A two-dimensional donor in a three-quarter disc with a Neumann wall: Temple and Lehmann bounds

In effective atomic units, H = −½∇² − 2/r acts in the 2D continuum region r < 0.5, 0 < φ < 3π/2, with ∂ψ/∂r = 0 at r = 0.5 and ψ = 0 on the flat part of the boundary. The wave function is regular at r = 0. Enclose E, the lowest level with the angular factor sin(2φ/3). Levels are counted within that sector.

Bounds, including intermediate ones, are rounded outwards (lower ones down, upper ones up). Gaps and percentages come from the printed numbers.

If E < ρ ≤ E₂, the second level, then (H − E)(H − ρ) ≥ 0. That gives Temple's E ≥ ⟨H⟩ − variance/(ρ − ⟨H⟩) whenever ⟨H⟩ < ρ. A polynomial with one node whose local energy Hψ/ψ is proved to exceed 36.2 shows that E₂ does too. Rounding down, take ρ = 36.

The angular factor is an eigenfunction of the angular Laplacian with eigenvalue −4/9. Put r = ½x and write the radial function as r^(2/3) f(x). On 0 < x < 1,
  Hf = [−6x f″ − 14f′ − 12f]/(3x).
The measure is x^(7/3) dx, and f needs f′(1) = −(2/3)f(1). The first three basis functions are
  f₁ = 5 − 2x,  Hf₁ = −(32/3)/x + 8
  f₂ = 8x − 5x²,  Hf₂ = −(112/3)/x + 104/3 + 20x
  f₃ = 11x² − 8x³,  Hf₃ = −440/3 + 164x + 32x²
i, j | ⟨fᵢ, fⱼ⟩ | ⟨fᵢ, Hfⱼ⟩ | ⟨Hfᵢ, Hfⱼ⟩
1, 1 | 189/52 | −3708/455 | 3296/105
1, 2 | 12339/3952 | −783/130 | 93248/1365
2, 2 | 1161/418 | −2007/2470 | 3653/15
1, 3 | 9045/3344 | −2313/494 | 6896/105
2, 3 | 5157/2090 | 10107/5434 | 992831/3705
3, 3 | 783/350 | 62451/10450 | 3518741/8151

Alone, f₁ has ⟨H⟩ = −1648/735 ≈ −2.2422 and variance 3.609. Subtracting 3.609/38.24 ≈ 0.0944 gives E ≥ −2.3366.
The 2×2 secular equation ε² − 34.6510ε − 85.4749 ≈ 0 has roots −2.3124 and 36.964 (rounded up), so E ≤ −2.3124. Lehmann's vector, which maximizes the Temple bound, is near
  f = 7f₁ − 2f₂ = 35 − 30x + 10x²,
  Hf = −40/3 − 40x,
with ⟨H⟩ = −9416/4097 ≈ −2.2983 and variance 0.6078. Subtracting 0.6078/38.30 ≈ 0.0159 gives E ≥ −2.3142.
The 3×3 secular equation ε³ − 159.2847ε² + 4197.415ε + 10574.16 ≈ 0 has roots −2.3132, 36.559 and 125.04 (rounded up), so E ≤ −2.3132. Lehmann's vector is near
  f = 74f₁ − 21f₂ + 3f₃ = 370 − 316x + 138x² − 24x³,
  Hf = −(16/3)/x − 576 + 72x + 96x²,
with ⟨H⟩ ≈ −2.312599 and variance 0.02347. Subtracting 0.02347/38.31 ≈ 0.000613 gives E ≥ −2.313212.

More polynomials close the gap, which is given relative to Δ = E₂ − E ≈ 38.6:
functions | Ritz upper | Temple with Ritz's vector | Lehmann lower | gap/Δ | seconds
1 | −2.242 | −2.337 | −2.337 | 0.0025 | 0.002
2 | −2.3124 | −2.3161 | −2.3142 | 4.7e-5 | 0.002
3 | −2.313201 | −2.313254 | −2.313212 | 2.8e-7 | 0.003
4 | −2.31320613 | −2.31320649 | −2.31320637 | 6.2e-9 | 0.003

At ρ = 36, raising the lower bound from −2.313212 to −2.31320637 closes 51% of the 3-function gap.

Local-energy bounds on the same level as the outer wall moves:
outer wall's r | lower | upper
0.35 | −0.809 | −0.808
0.45 | −2.061 | −2.060
0.5 | −2.314 | −2.313
0.65 | −2.532 | −2.531